Gap of a valence-bond solid of spins 5/2 and 4

An infinite chain repeats the sites A, B, C, of spins 5/2, 5/2, 4. H = Σhᵢ has P(5) on AB, P(7/2) + 2P(9/2) + 3P(11/2) + 4P(13/2) on BC and P(7/2) + 2P(9/2) + 3P(11/2) + 4P(13/2) on CA, where P(J) projects two neighbours on total spin J. Bound the bulk gap Δ.

All bounds are rounded outwards (lower ones down, upper ones up). The percentage width comes from the printed bounds, as does the percentage after “at least”, which is rounded down.

The ground state Ω has n = 1, 4, 4 spin-½ singlets on AB, BC, CA, which caps J at 4, 5/2, 5/2, and is unique by the AKLT argument. With x = Sᵢ·Sᵢ₊₁:
AB: J = 0, 1, 2, 3, 4, 5 has x = −35/4, −31/4, −23/4, −11/4, 5/4, 25/4
BC, CA: J = 3/2, 5/2, 7/2, 9/2, 11/2, 13/2 has x = −25/2, −10, −13/2, −2, 7/2, 10, so h = −(2x + 25)(x + 10)(86x³ − 1455x² + 11137x − 99918)/10810800

Upper bounds. The single mode ΣuᵢSᵢᶻΩ is orthogonal to Ω. Sᵢᶻ raises a bond's total spin J by at most 1, so the bond costs K|uᵢ − uᵢ₊₁|², with K the product of the top J's probability, the mean squared matrix element and the first penalty. Correlations are ⟨SᵢᶻSⱼᶻ⟩ = (Sᵢ+1)(Sⱼ+1)/3 times −n/(n+2) for each bond between.
bond | J: probability | squared element | K | −n/(n+2)
AB | 0: 1/15, 1: 14/75, 2: 4/15, 3: 7/25, 4: 1/5 | 4 → 5: 55/108 | 11/108 | −1/3
BC | 3/2: 2/3, 5/2: 1/3 | 5/2 → 7/2: 110/63 | 110/189 | −2/3
CA | 3/2: 2/3, 5/2: 1/3 | 5/2 → 7/2: 110/63 | 110/189 | −2/3
For uᵢ = (−1)ⁱ a cell has energy 319/63 and squared norm 1151/23, so Δ ≤ 0.102. Multiplying uᵢ by 1, 1, 0 on A, B, C changes these to 11/7 and 371/23, so Δ ≤ 0.0975. Optimizing a plane wave that alters Ω's matrix-product tensors on 1, 2 sites (33, 181 parameters, 0.2 s) gives Δ ≤ 0.0974, 0.0718 at a phase per cell of π. On 1 site, waves with Sᶻ = 0, 1, 2 give 0.0974, 0.0974, 0.311.

On three sites the penalized spins of the two bonds overlap by 6j symbols. The lowest sectors of h₁ + h₂ with several states in which both bonds can be penalized:
sites | total spin | bond spins | overlaps | least nonzero level
ABC | 2 | 5 × 7/2,9/2 | [[√35/21,√7/42]] | 126E³ − 504E² + 619E − 231 = 0, E = 0.7152
ABC | 3 | 5 × 7/2,9/2,11/2 | [[2√26/21,5√286/462,1/√924]] | 19404E⁴ − 135828E³ + 323929E² − 301599E + 84942 = 0, E = 0.4910
ABC | 4 | 5 × 7/2,9/2,11/2,13/2 | [[10√2002/693,5√10010/1386,5√3003/2574,√286/1287]] | 0.2677
ABC | 5 | 5 × 7/2,9/2,11/2,13/2 | [[5√1001/231,5√55/66,5√429/429,1/√429]] | 0.09094
BCA | 1 | 7/2 × 7/2 | [[10/21]] | 11/21
BCA | 2 | 7/2,9/2 × 7/2,9/2 | [[2/3,4√5/21], [4√5/21,5/42]] | (7E − 9)(21E − 55)(147E² − 308E + 33) = 0, E = (22 − √385)/21
BCA | 3 | 7/2,9/2,11/2 × 7/2,9/2,11/2 | [[1/21,46√11/231,√6006/231], [46√11/231,191/462,√546/231], [√6006/231,√546/231,1/66]] | (3234E² − 16429E + 19811)(3234E³ − 22379E² + 43625E − 18150) = 0, E = 0.5679
BCA | 4 | 7/2,9/2,11/2,13/2 × 7/2,9/2,11/2,13/2 | [[−283/495,334√5/3465,131√6/495,8√7/99], [334√5/3465,907/1386,31√30/495,√35/99], [131√6/495,31√30/495,391/4290,2√42/1287], [8√7/99,√35/99,2√42/1287,1/1287]] | 1.410
CAB has the same least levels as ABC.
Over all sectors, listed or not, the nonzero levels are at least 0.0909 on ABC and CAB; 0.1132 on BCA. As H² ≥ Σ(hᵢ + hᵢ₊₁)² − Σhᵢ², and h² is at most its largest weight times h, H² ≥ γH holds with γ, set by BC, equal to 0.0909 + 0.1132 − 4, which is not positive.

Lower bounds. Let εₘ be the least nonzero level of m consecutive terms with open ends. Terms more than 1 apart commute, so their products are ≥ 0, and ‖h‖ ≤ 4. Squaring the block and adding its translates, as Knabe did, then gives Δ ≥ (mεₘ − 4)/(m − 1), which no length below makes positive. More flexibly, a semidefinite program makes Σᵢⱼhᵢhⱼ/(m − |i − j|) − γΣhᵢ/m + Y⊗1 − 1⊗Y ≥ 0 on the block, where Y acts on the excited states of m − 1 terms, within each total spin. Over all translates Y cancels and only distant products are missing, so H² ≥ γH and Δ ≥ γ.
m | largest matrix | εₘ ≥ | its total spin and sites | unknowns in Y | γ | seconds
2 | 6 | 0.0909 | 5, ABC | 9 | fails (≈ −0.91) | 0.1
3 | 33 | 0.0855 | 2, CABC | 222 | fails (≈ −0.068) | 0.8
4 | 176 | 0.0755 | 5, ABCAB | 7163 | 0.0592 | 88

What mattered at m = 4. Each version of that inequality is limited by a worst block state (uncertified), whose products at distance 0, 1, … add up to about the best γ, in units of its energy. With Y = 0 it has 14, 36, 36, 14% of its energy on successive terms, whereas Y forces equal shares, on average over where the block starts.
version | % of its energy in the leading parts of h | products by distance | γ
Y = 0 | BC(7/2): 31, CA(7/2): 31, AB(5): 28, BC(9/2): 5, the rest: 5 | 1.105, −1.511, 0.231, 0.002 | none
no products beyond distance 1 | AB(5): 30, BC(7/2): 27, CA(7/2): 27, BC(9/2): 8, the rest: 8 | 1.156, −1.451 | none
full | BC(7/2): 33, CA(7/2): 33, AB(5): 27, BC(9/2): 3, the rest: 4 | 1.0731, −1.1948, 0.1771, 0.0038 | 0.0592

So 0.0592 ≤ Δ ≤ 0.0718, a width of 18% of the upper bound. The bound from the best explicit u above is too high by at least 35%.